Casimir bounds for Fe₅ as a centred tetrahedron

All 5 sites are Fe³⁺ (s = 5/2). H = Σ J Sᵢ·Sⱼ over 10 bonds (model values, cm⁻¹):
J = 50 on 1–2, 1–3, 1–4, 2–3, 2–4, 3–4
J = 30 on 1–5, 2–5, 3–5, 4–5
Bound E₀, the lowest of its 7776 energies, by splitting H into solvable pieces.

Bounds are rounded outwards (lower ones down, upper ones up). Gaps come from the printed bounds.

If H is a sum of pieces, E₀ is at least the sum of their lowest eigenvalues. S(A) sums the spins on the sites A, so S(A)² = Σ s(s+1) + 2Σ Sᵢ·Sⱼ. Two such spins of sizes a and b, coupled to c (written a ⊗ b → c), have S(A)·S(B) = [c(c+1) − a(a+1) − b(b+1)]/2. Images are under the 24 symmetries generated by (3 4), (1 2) and (2 3).

Minimizing each bond, E₀ ≥ −6×50×(5/2)×(5/2 + 1) − 4×30×(5/2)×(5/2 + 1) = −3675. That would need S₁·S(2,3,4,5) = −4×8.75 = −35, below its minimum −27.5.

A star is a site with some of its neighbours. A linear program shares the couplings among stars:
  25 S₁·S(2,3,4,5) ≥ −25×(5/2)×(10 + 1) = −687.5; likewise S₂·S(1,3,4,5), S₃·S(1,2,4,5) and S₄·S(1,2,3,5)
  5 S₅·S(1,2,3,4) ≥ −5×(5/2)×(10 + 1) = −137.5
Pairs in several pieces get their full J: 2×25 = 50 on 1–2; 25 + 5 = 30 on 1–5 (and pairs equivalent by symmetry). So E₀ ≥ −4×687.5 − 137.5 = −2887.5. No weights do better: ⟨Sᵢ·Sⱼ⟩ = −6.875 on 1–2, 1–3, 1–4, 1–5, 2–3, 2–4, 2–5, 3–4, 3–5, 4–5 obeys all such inequalities at this energy. But it makes S(1…5)² = 43.75 + 2×(−10×6.875) = −93.75, below its minimum 0.75.

Adding cliques:
  15 S(1…5)² ≥ 15×(1/2)×(3/2) = 11.25
  10 S(1,2,3,4)² ≥ 0
Pairs in several pieces get their full J: 30 + 20 = 50 on 1–2. Subtract the squares' s(s+1) terms, 115×8.75 = 1006.25. So E₀ ≥ 11.25 − 1006.25 = −995. Bicliques such as S(1,2)·S(3,4,5) gain nothing.

S(A)², S(B)² and S(A)·S(B) commute, so mixed pieces are solvable too, bonded or not:
  30 S₅·S(1,2,3,4) + 25 S(1,2,3,4)² is least at 5/2 ⊗ 2 → 1/2: 30×(−7) + 25×6 = −60
Subtract the squares' s(s+1) terms, 100×8.75 = 875. So E₀ ≥ −60 − 875 = −935.

Any state's mean energy bounds E₀ from above. A collinear state with 2, 3 down frustrates 1–4, 1–5, 2–3, 4–5 and gives −4×312.5 − 2×187.5 + 2×187.5 + 2×312.5 = −625. In a coupled state Sᵢ acts as gᵢS(A) (projection theorem), with g = 1 at first. Joining A to B adds the energy K times the product S(A)·S(B), where K = Σ J gᵢgⱼ over the bonds between them:
  Align S(1,4) to 5: g = 1/2, inner bonds 50×6.25 = 312.5.
  Align S(2,3) to 5: g = 1/2, inner bonds 50×6.25 = 312.5.
  S(1,4) with S(2,3), 5 ⊗ 5 → 2: product (6 − 30 − 30)/2 = −27, K = 4×50×(1/2)×(1/2) = 50, energy −1350; g scales by 1/2 and 1/2.
  S(1,2,3,4) with S₅, 2 ⊗ 5/2 → 1/2: product (0.75 − 6 − 8.75)/2 = −7, K = 4×30×(1/4) = 30, energy −210.
So E₀ ≤ 2×312.5 − 1350 − 210 = −935, with S = 1/2.

method | certified E₀ | relative gap to −935.00
10 bonds | ≥ −3675.00 | 293%
+ 55 stars | ≥ −2887.50 | 209%
+ 16 cliques | ≥ −995.00 | 6.4%
+ 25 bicliques | ≥ −995.00 | 6.4%
1 piece as above | ≥ −935.00 | 0
SDP, ⟨O†O⟩ ≥ 0 for O linear in the spins (2 moments, <0.1 s) | ≥ −953.76 | 2.0%
SDP, O quadratic (9 moments, <0.1 s) | ≥ −939.01 | 0.43%
collinear | ≤ −625.00 | 33%
coupled | ≤ −935.00 | 0

The bounds meet: E₀ = −935 cm⁻¹ exactly, and the coupled state minimizes every piece of the last split at once.